Do 4dσ and 4fσ cross in NeLi¹²⁺?

An electron in ℝ³ has H = −½Δ − 10/r_A − 3/r_B in atomic units, with A and B fixed R apart. In ξ = (r_A+r_B)/R and η = (r_B−r_A)/R, the level 4dσ has axial angular momentum m = 0, one node in ξ and 2 nodes in η, and 4fσ has m = 0, no node in ξ and 3 nodes in η (the names are those of the united atom). Are their energies E(R) ever equal?

Bounds are rounded outwards (lower ones down, upper ones up). The column "apart by at least" and the percentage come from the printed bounds.

4dσ starts from charge 13's 4d as −169/32 − (169/112)R². 2sσ, 3pσ and 4dσ never cross, so at large R they end at −25/2 (n = 2 on A), −50/9 (n = 3 on A) and −25/8 (n = 4 on A), 4dσ with parabolic numbers n₁ = 1, n₂ = 2. There it is about −25/8 − 3/R − 9/(5R²).
4fσ starts from charge 13's 4f as −169/32 − 0.5030R². 1sσ, 2pσ, 3dσ and 4fσ never cross, so at large R they end at −50 (n = 1 on A), −25/2 (n = 2 on A), −50/9 (n = 3 on A) and −9/2 (n = 1 on B), 4fσ with parabolic numbers n₁ = 0, n₂ = 0. There it is about −9/2 − 10/R.
These series put 4dσ lower at small R and 4fσ lower at large R.

With E = −2p²/R², 2r_Ar_B(H−E) is the sum of X = −∂(ξ²−1)∂ + p²(ξ²−1) − 13Rξ on ξ > 1 and Y = −∂(1−η²)∂ + p²(1−η²) − 7Rη on |η| < 1. 4dσ pairs X's second eigenvalue α with Y's third β, and 4fσ the lowest with the fourth. As α + β grows with p and vanishes at the level, a level is above a trial energy exactly when its α + β > 0 there. On Laguerre and Legendre series, X and Y are diagonal plus a sum of squares. Dropping the squares beyond a cut gives exact floors under α and β, and zeroing the coefficients beyond it gives ceilings.
At R = 0.8 and p = 1.37, 4dσ has α ≤ −7.9 and β ≤ 7.7, so α + β ≤ −0.2; 4fσ has α ≥ −13.0 and β ≥ 13.2, so α + β ≥ 0.2. So 4dσ < −2(1.37/0.8)² < 4fσ.
At R = 1.2 and p = 2.1, 4dσ has α ≥ −9.1 and β ≥ 9.7, so α + β ≥ 0.6; 4fσ has α ≤ −15.4 and β ≤ 14.9, so α + β ≤ −0.5. So 4fσ < −2(2.1/1.2)² < 4dσ.
Hence they cross between 0.8 and 1.2. At 1.2, cuts at N Laguerre and L Legendre terms give:
N | L | 4fσ | 4dσ | apart by at least | time
3 | 5 | [−7.56, −6.24] | [−6.04, −5.78] | 0.2 | 20 ms
3 | 7 | [−6.529, −6.494] | [−5.850, −5.813] | 0.644 | 20 ms
4 | 9 | [−6.497, −6.496] | [−5.829, −5.828] | 0.667 | 10 ms

Bisecting [0.8, 1.2], with cuts that enclose each level to 1/30 of their difference before rounding:
R | 4dσ | 4fσ | lower | N, L (each the larger of the two levels')
1 | [−6.012, −6.010] | [−6.057, −6.056] | 4fσ | 4, 8
0.9 | [−6.07, −6.06] | [−5.88, −5.86] | 4dσ | 4, 7
0.95 | [−6.045, −6.043] | [−5.959, −5.958] | 4dσ | 4, 8
0.98 | [−6.0247, −6.0245] | [−6.0164, −6.0163] | 4dσ | 4, 9
0.99 | [−6.018, −6.017] | [−6.037, −6.036] | 4fσ | 4, 8
0.985 | [−6.0213, −6.0211] | [−6.0263, −6.0262] | 4fσ | 4, 9
0.982 | [−6.0234, −6.0232] | [−6.0203, −6.0202] | 4dσ | 4, 9
A crossing lies in [0.982, 0.985], a range of 0.31%. The product RE falls as R grows, by the virial theorem, so the energy there is between 0.985×(−6.0213)/0.982 ≥ −6.040 and 0.982×(−6.0232)/0.985 ≤ −6.004, using long cuts for 4dσ's floor at 0.985 and its ceiling at 0.982.

There, uncertified, 4dσ has kinetic energy 5.35, ⟨ξ⟩ = 1.90 and ⟨η⟩ = −0.34 in its eigenfunctions of X and Y, and 4fσ has 7.98, 1.86 and −0.14, so the slopes differ by 2.63/0.982 ≈ 2.7. Both have m = 0, yet the non-crossing rule fails, because α is a further conserved quantity: about −8.50 for 4dσ and −13.9 for 4fσ.

Since RE falls, on a stretch [x, y] the difference 4dσ − 4fσ is at least (y × 4dσ's floor at y − x × 4fσ's ceiling at x)/y:
on [1.75, 2.5], (1.75×7.3 − 2.5×4.6)/2.5 ≥ 0.510;
on [1.4, 1.75], (1.4×6.9 − 1.75×5.3)/1.75 ≥ 0.220;
on [1.25, 1.4], (1.25×6.6 − 1.4×5.7)/1.4 ≥ 0.192;
on [1.2, 1.25], (1.2×6.49 − 1.25×5.78)/1.25 ≥ 0.450.
That excludes a crossing from 1.2 to 2.5.